Two equal rooms joined by two doors

The hard box 0 < x < 16, 0 < y < 8 has a thin hard wall at x = 8, open for 0 < y < 2 and 3 < y < 4. Bound the lowest levels of the continuum −∇².

Bounds, including those on the lowest level's shift, are rounded outwards (lower ones down, upper ones up). Gaps and the shift come from the printed numbers.

Without the wall, the first levels are 5π²/256 = 0.1928 and π²/32 = 0.3084251. With the doors shut, the first is π²/32 = 0.3084251. At energy E, the mode sin qy with q = mπ/8 has κ = √(q² − E), and with unit value at the wall and zero at both ends, its slope drops there by D = 2κ coth 8κ.

Weinstein's method lowers the levels by relaxing ψ = 0 on the wall to the single condition ∫gψ dy = 0. Take g = 7 on (2, 2.25), 4 on (2.25, 2.75), 9 on (2.75, 3), 12 on (4, 4.25) and 3 on (4.25, 8), so that G = ∫g sin qy dy = [7 cos(2q) − 3 cos(9q/4) + 5 cos(11q/4) − 9 cos(3q) + 12 cos(4q) − 9 cos(17q/4) − 3 cos(8q)]/q. At E = 0.298:

m | κ | D | G | G²/D ≤
1 | 0.379193i | −6.992 | 14.875 | −31.64
2 | 0.5647 | 1.130 | −2.548 | 5.75
3 | 1.044 | 2.088 | 1.207 | 0.70
4 | 1.473 | 2.946 | −3.474 | 4.10
5 | 1.886 | 3.772 | −1.008 | 0.27
6 | 2.292 | 4.584 | −4.517 | 4.46
7 | 2.694 | 5.388 | 1.510 | 0.43
8 | 3.094 | 6.188 | 4.131 | 2.76
9 | 3.492 | 6.984 | 3.922 | 2.21
10 | 3.889 | 7.778 | −3.780 | 1.84

The later terms add at most 6.87, for a total of at most −2.25. A negative total means that the constraint removes the one level below E, so λ₁ ≥ 0.298. From above, let ψ solve −∇²ψ = Eψ in each room. Across the doors it is piecewise linear, with 0 at the ends and 4 at 1, 5 at 1.5 and 6 at 3.5. Its transform is F = [2 sin(q) + 12 sin(3q/2) − 10 sin(2q) − 12 sin(3q) + 24 sin(7q/2) − 12 sin(4q)]/q². At E = 0.304:

m | κ | D | F | F²D ≤
1 | 0.3870238i | −17.037 | 5.2748 | −474.0
2 | 0.5593 | 1.119 | 5.187 | 30.2
3 | 1.041 | 2.082 | 2.293 | 11.0
4 | 1.471 | 2.942 | 2.235 | 14.7
5 | 1.8845 | 3.769 | 4.4577 | 74.9
6 | 2.291 | 4.582 | 3.694 | 62.6
7 | 2.693 | 5.386 | −0.782 | 3.3
8 | 3.09283 | 6.1857 | −3.64756 | 82.3
9 | 3.491 | 6.982 | −1.874 | 24.6
10 | 3.888 | 7.776 | 0.950 | 7.1

The later terms add at most 122.4, for a total of at most −40.9. This has the sign of ∫|∇ψ|² − Eψ², so λ₁ ≤ 0.304. With several functions of each kind the sums become matrices, whose negative eigenvalues count the levels. The first row below starts afresh, with a constant g on each piece of wall and a single hat function in each door, and later rows subdivide these, most finely near the wall's tips. Levels that the first row already fixes to within 0.05% are left out.

functions g, ψ | λ₁ | λ₃ | λ₄ | λ₁'s gap/shift | time
2, 2 | 0.2946 to 0.3042 | 0.703 to 0.749 | 0.7645 to 0.7694 | 151% | 0.2 s
8, 6 | 0.3012 to 0.3028 | 0.7338 to 0.7407 | 0.7672 to 0.7690 | 25% | 0.2 s
16, 13 | 0.30186 to 0.30223 | 0.7363 to 0.7381 | 0.7685 to 0.7688 | 5.8% | 0.2 s
33, 30 | 0.302034 to 0.302066 | 0.7371 to 0.7373 | 0.7686 to 0.7688 | 0.50% | 0.4 s

The shift of λ₁ from the shut room is 0.006359 to 0.006392, and the table divides by the first. This shift is also the splitting from the lowest odd state, since that ignores the doors.